Classical spins with pseudo-dipolar terms on the trillium lattice, with J₁, J₂ and P₂

The infinite trillium lattice has sites (2,1,−1), (0,0,0), (−1,2,1), (1,−1,2), repeated with periods (4,0,0), (0,4,0) and (0,0,4), with metric R² = x² + y² + z². Each site has a classical unit vector S in three dimensions, and each pair of class 1 has the energy J₁ S·S′ and each pair of class 2 has the energy J₂ S·S′ + P₂(n·S)(n·S′). For the separation (x, y, z) from S to S′, n is the shortest integer vector along it.

class | R² | example | pairs per site
1 | 6 | (2,1,−1) to (0,0,0) | 3
2 | 14 | (0,0,0) to (3,2,1) | 6

Bound the ground-state energy per site, E₀, for (J₁, J₂, P₂) = (−4, −1, 1), (5, −2, −1), (5, 1, −2) and (−6, 1, −1).

Decimal bounds are rounded outwards (lower ones down, upper ones up). Gaps come from the printed bounds.

The Luttinger–Tisza method relaxes |S| = 1 on every site to ⟨|S|²⟩ = 1 on average. The energy is then a quadratic form in Fourier modes, so E₀ ≥ min λ(k), where λ is the lowest eigenvalue of Λ = ½ Σ M e^(ik·r), summed over the separations r from one sublattice to another, with M the matrix of a bond S·MS′. Here k·r = ux + vy + wz, and the sublattices are those of (0,0,0), (1,−1,2), (2,1,−1) and (−1,2,1). The entries of Λ are too long to list.

Symmetric points of the zone, with some exact eigenvalues, are:
k₁ = (0°, 0°, 0°): −J₁ − 2J₂ − 24P₂, −J₁ − 2J₂ − 6P₂ (×2), −J₁ − 2J₂ − 2P₂ (×3), and six more
k₂ = (45°, 0°, 0°)
k₃ = (45°, 45°, 0°): 2J₂ + 4P₂ − J₁ (×2), and ten more
k₄ = (45°, 45°, 45°): 8P₂ (×4), and eight more

For (−4, −1, 1), the largest singular value of M is 4 in class 1 and 13 in class 2, so term by term E₀ ≥ −3·4 − 6·13 = −90.
In floating point, λ = −18, −19.3137, −30.1885, −10.9282 at the symmetric points. The least found is −30.1885, at k₃. A grid of N steps along each reciprocal period misses at most B(2π/N)²/8, where B sums bounds on Λ's second derivatives in those phases. With B = 321/4, the grids N = 8, 64, 8192 (refined only where needed, in interval arithmetic) each have the least λ = −30.18846, and so prove E₀ ≥ −36.4, −30.286, −30.1885, in 9 s.
Noncoplanar spins, optimized in the 8-site cell with periods (4,0,0), (0,4,4), (0,4,−4) (directions not listed), have energies per site, coupling by coupling, of (−3.7742, 1.8871, −28.3013) and E ≤ −30.1884. So −30.1885 ≤ E₀ ≤ −30.1884. Relative to the size of the upper bound, the gaps were 198% (terms) and 0.00033% (Luttinger–Tisza, all from the grid and rounding).

For (5, −2, −1), the largest singular value of M is 5 in class 1 and 16 in class 2, so term by term E₀ ≥ −3·5 − 6·16 = −111.
Here λ = −26.8087, −20.5452, −27.8537, −8 at the symmetric points. The least found is −27.8537, at k₃. With B = 777/8, the grids N = 8, 64, 8192 each have the least λ = −27.8537, and so prove E₀ ≥ −35.4, −27.98, −27.8538, in 10 s.
Noncoplanar spins, optimized in the 8-site cell with periods (4,0,0), (0,4,4), (0,4,−4) (directions not listed), have energies (−4.40196, −3.52157, −19.93020) and E ≤ −27.8537. So −27.8538 ≤ E₀ ≤ −27.8537. The gaps were 299% (terms) and 0.00036% (Luttinger–Tisza, all from the grid and rounding).

For (5, 1, −2), the largest singular value of M is 5 in class 1 and 27 in class 2, so term by term E₀ ≥ −3·5 − 6·27 = −177.
Here λ = −39.7414, −35.1558, −43.2278, −16 at the symmetric points. The least found is −45.3095, at k = (27°, 0°, 0°). With B = 1299/8, the grids N = 8, 64, 8192 have the least λ = −44.7735, −45.3066, −45.3095, and so prove E₀ ≥ −57.3, −45.51, −45.3096, in 20 s. The eigenvector there is elliptical, with axis ratio 0.63 on the first sublattice.
Noncoplanar spins, optimized in the 12-site cell with periods (4,0,0), (0,4,0), (0,0,12) (directions not listed), have energies (−1.7537, 0.8850, −43.9823) and E ≤ −44.8510. So −45.3096 ≤ E₀ ≤ −44.8510. The gaps were 295% (terms) and 1.0% (Luttinger–Tisza).

For (−6, 1, −1), the largest singular value of M is 6 in class 1 and 13 in class 2, so term by term E₀ ≥ −3·6 − 6·13 = −96.
Here λ = −41.2159, −16.8341, −19.7237, −8 at the symmetric points. The least found is −41.2167, at k = (0.2°, 0.2°, 0.2°). With B = 165/2, the grids N = 8, 64, 8192 have the least λ = −41.2159, −41.2159, −41.2167, and so prove E₀ ≥ −47.6, −41.316, −41.2168, in 9 s.
Noncoplanar spins with periods (4,0,0), (0,4,0), (0,0,4), pointing along [−67,−660,−67] at (0,0,0); [67,−660,67] at (3,2,1); [−67,−660,67] at (1,3,2); [67,−660,−67] at (2,1,3), have energies (−17.51533, 5.83844, −29.53900) and E ≤ −41.2158. So −41.2168 ≤ E₀ ≤ −41.2158. The gaps were 133% (terms) and 0.0024% (Luttinger–Tisza).